Onsager's bound for 46 line charges in a round harmonic trap

46 classical line charges (or point vortices) move in a plane: 40 of kind A (charge q = 1) and 6 of kind B (charge q = 3). A pair at distance r has the energy −qq′ ln r, and the trap gives each particle qρ²/2, where ρ is its distance from the centre. Enclose the lowest energy E₀.

Bounds are rounded outwards (lower ones down, upper ones up). Gaps come from the printed bounds.

Onsager's idea is to smear each charge over a disc of radius a. By Newton's theorem that can only lower the repulsions, and it adds the self-energy q²(1/8 − ½ ln a). The result is a charged fluid, whose energy is convex in its density, so it can't lie below the fluid's equilibrium.

The fluid. A layer that encloses the charge y balances at ρ² = y, and adds (y/2)(1 − ln y) per unit charge, whose integral is y²(3/8 − ¼ ln y). Here y runs from 0 to 58, so ρ runs from 0 to 7.6158 and the energy is −2153.333.

Smearing also raises a particle's trap energy by (1/4)qa². The two costs are least at a² = q, when the disc has the fluid's density, and then total q²(3/8 − ½ ln a). The table uses the unrounded a.
kind | a | cost each | cost in all
A | 1 | 0.375 | 15.000
B | 1.7321 | 0.90312 | 5.419
Subtracting 20.419 gives E₀ ≥ −2173.752.

The best of 300 numerical descents gives −2173.752 ≤ E₀ ≤ −2173.484. Its particles lie at these ρ:
kind | fluid | crystal | 2a | median distance to the nearest particle of any kind
A | 0.00–7.62 | 1 at 0.13, 5 at 1.76–2.01, 8 at 3.32–3.77, 10 at 4.63–5.18, 16 at 6.70–6.89 | 2.00 | 1.78
B | 0.00–7.62 | 1 at 2.76, 1 at 4.43, 4 at 6.01–6.13 | 3.46 | 2.46

Overlapping discs account for 11.3% of the gap (uncertified, from unrounded values): 61 AA pairs within 2.00, the closest at 1.69 (6.8%); 28 AB pairs within 2.73, the closest at 2.44 (4.5%) and 2 BB pairs within 3.46, the closest at 3.36 (under 0.1%). The rest is the smeared crystal's energy above the fluid's. Relative to Σq² = 94, the gap is 0.29%. Other shapes, each at its best size, do no better:
smearing | lower bound | gap
hollow rings | −2178.30 | 5.1%
Gaussian clouds | −2175.57 | 2.2%
discs of one radius, 1.273 | −2177.24 | 4.0%